Energy bounds for the spin-1 Heisenberg chain with silver-mean bonds

An infinite chain has spins Sₙ of length 1 (ħ = 1). A bond of type A adds Sₙ·Sₙ₊₁ to H, and one of type B adds −Sₙ·Sₙ₊₁. The letters are those of the infinite word that A → AAB, B → A generates. Bound the ground-state energy per site, e.

Bounds are rounded outwards (lower ones down, upper ones up). Gaps come from the printed bounds.

The word begins AABAABAAABAABAAABAABAABA. The letter counts transform by [[2, 1], [1, 0]], with leading eigenvalue 1 + √2, so A and B have frequencies √2/2 and (2 − √2)/2. Counting longer words in the substituted ones gives theirs likewise. Share each term equally among the windows of three spins that hold it. H is the sum of the windows' operators, so e is at least the mean of their lowest levels.

bonds | frequency | operator | lowest level
AA | −1 + √2 | 0.5 S₁·S₂ + 0.5 S₂·S₃ | −1.5
AB | (2 − √2)/2 | 0.5 S₁·S₂ − 0.5 S₂·S₃ | −√7/2 ≈ −1.3229
BA | (2 − √2)/2 | −0.5 S₁·S₂ + 0.5 S₂·S₃ | −√7/2 ≈ −1.3229

So e ≥ −1.3963.

On four spins equal shares give −1.3791. Shares may depend on the word, if they still add up along the chain. These optimized and rounded ones do better:

bonds | frequency | operator | lowest level
AAA | (−4 + 3√2)/2 | 0.3 S₁·S₂ + 0.4 S₂·S₃ + 0.3 S₃·S₄ | −1.5170
AAB | (2 − √2)/2 | 0.3 S₁·S₂ + 0.7 S₂·S₃ − 0.5 S₃·S₄ | −1.9501
ABA | (2 − √2)/2 | 0 | 0
BAA | (2 − √2)/2 | −0.5 S₁·S₂ + 0.7 S₂·S₃ + 0.3 S₃·S₄ | −1.9501

So e ≥ −1.3264.

On five spins equal shares give −1.3417. These optimized and rounded ones do better:

bonds | frequency | operator | lowest level
AAAB | (−4 + 3√2)/2 | 0.25 S₁·S₂ + 0.5 S₂·S₃ + 0.75 S₃·S₄ − 0.5 S₄·S₅ | −2.6641
AABA | (2 − √2)/2 | 0 | 0
ABAA | (2 − √2)/2 | 0 | 0
BAAA | (−4 + 3√2)/2 | −0.5 S₁·S₂ + 0.75 S₂·S₃ + 0.5 S₃·S₄ + 0.25 S₄·S₅ | −2.6641
BAAB | 3 − 2√2 | −0.5 S₁·S₂ + S₂·S₃ + S₃·S₄ − 0.5 S₄·S₅ | −3.8304

So e ≥ −1.3037.

From above, cut the chain into blocks in symmetrized ground states, so that cut bonds average to zero. For example, open blocks have ground energies −2.000 for A, −1.000 for B, −4.646 for AAA, −3.871 for AAB and −4.459 for ABA. Optimized cuts give e ≤ −0.878 for blocks of up to 2 spins, −1.078 for 4, −1.134 for 6, −1.171 for 8 and −1.198 for 10. With up to six, the main blocks are AAABA (30% of the spins), AABAA (30%) and BAAA (15%). After 8 substitutions A and B become blocks of 1393 and 577 spins that tile the chain with the frequencies of A and B. On them, matrix-product states of bond dimension 16 have energies of at most −1772.56 and −734.08, so the mean energy over the mean length gives e ≤ −1.272.

In the optimized lower bounds below, each window may pass to the next any operator on their common spins, which can beat the shares printed above. A gap is the distance to −1.272, as a fraction of |e| ≈ 1.272.

spins | words | equal shares | gap | optimized | gap | time
3 | 3 | −1.3963 | 9.8% | −1.3963 | 9.8% | 0.2 s
4 | 4 | −1.3791 | 8.4% | −1.322 | 3.9% | 0.4 s
5 | 5 | −1.3417 | 5.5% | −1.295 | 1.8% | 0.8 s
6 | 6 | −1.334 | 4.9% | −1.289 | 1.3% | 3 s

Hence −1.289 ≤ e ≤ −1.272. The lower bound comes from the optimized windows of six spins in this table, by a separate certificate that is not printed.